Two electrons in a harmonic trap with a barrier, in one dimension

Two electrons (ħ = m = 1) move in the continuum on the whole line, in the potential v(x) = 0.125x² + exp(−x²). They have the softened Coulomb repulsion w(r) = 1/√(r² + 1). E is the lowest singlet, and E′ the lowest triplet.

Bounds, including those on v, orbital energies and Onsager's cost, are rounded outwards (lower ones down, upper ones up). Gaps and the percentage recovered come from the printed numbers.

Cutting the line at ±7 with Neumann conditions can only lower E, and v ≥ 6.125 outside. With one or two electrons out there, their repulsion dropped and the rest bounded as below, the energy is at least 0.717 + 6.125 = 6.842 or 2 × 6.125 = 12.250. So a lower bound for |x| < 7 holds on the whole line, up to 6.842.

Inside the cuts, orbitals 1 to 3 have energies of at least 0.717, 0.910, 1.494. Dropping w gives E ≥ 2 × 0.717 = 1.434.

Onsager: w is positive definite, so the two electrons with countercharges 0.9 and 0.9 at −1.5 and 1.5 have energy ≥ 0, self-terms included. In place of their repulsion, v gains 0.9w(|x + 1.5|) + 0.9w(|x − 1.5|), at a cost of ½(2 + 0.9² + 0.9²)w(0) + 0.81w(3) ≤ 2.067. The new levels inside the cuts give E ≥ 2 × 1.769 − 2.067 = 1.471, recovering 8% of w's effect (about 0.477).

A preliminary trial state gives E ≤ 1.92. Bazley's inequality w ≥ P[P(w + c)⁻¹P]⁻¹P − c holds for any projection P and shift c > 0. If P keeps the orbital products with energy under the cutoff 1.92 + c, all others stay at or above 1.92, and a finite matrix gives the bound. For the orbitals (1,1) alone, ⟨w⟩ ≈ 0.590 would become 1/0.8056 − 0.7 ≈ 0.541 at c = 0.7. The cutoff 2.62 keeps six singlets and gives 1.911. The final trial state's main configurations in the first eight orbitals have these uncertified weights.
orbitals | energy | in that matrix's lowest state | in the final trial state
(1,1) | 2 × 0.717 = 1.434 | 0.7934 | 0.7903
(2,2) | 2 × 0.910 = 1.820 | 0.1808 | 0.1832
(1,3) | 0.717 + 1.494 = 2.211 | 0.0258 | 0.0261
(3,3) | 2 × 1.494 = 2.988 | left out | 0.0004
all others | – | under 0.0005 | under 0.0005

Rayleigh–Ritz with walls at ±7 gives upper bounds, and gaps are relative to w's effect, 0.477.
c | cutoff | Neumann states | lower | upper | gap | time
0.7 | 2.62 | 6 | 1.9110 | 1.9122 | 0.25% | 80 ms
2 | 3.92 | 15 | 1.911364 | 1.911455 | 0.019% | 70 ms
5 | 6.92 | 49 | 1.9113968 | 1.9114058 | 0.0019% | 50 ms
At the fixed cutoff 3.92, c = 0.1 gives 1.911101, c = 1 gives 1.911308, c = 2 gives 1.911364 and c = 2.2 gives only the omitted states' 3.92 − 2.2 = 1.72. Altogether 1.9113968 ≤ E ≤ 1.9114058.

The same method encloses the other state.
state | bound without w (inside the cuts) | main orbitals and weight | lower | upper | minus E
lowest triplet | 1.627 | (1,2), 98% | 1.961222 | 1.961235 | [0.0498162, 0.0498382]

Other repulsions give:
w | E | E′ − E
0.1/√(r² + 1) | [1.49341, 1.49342] | [0.16982, 0.16984]
0.25/√(r² + 1) | [1.57542, 1.57544] | [0.13927, 0.13930]
0.5/√(r² + 1) | [1.69997, 1.69998] | [0.09882, 0.09884]
1.5/√(r² + 1) | [2.09062, 2.09063] | [0.02624, 0.02626]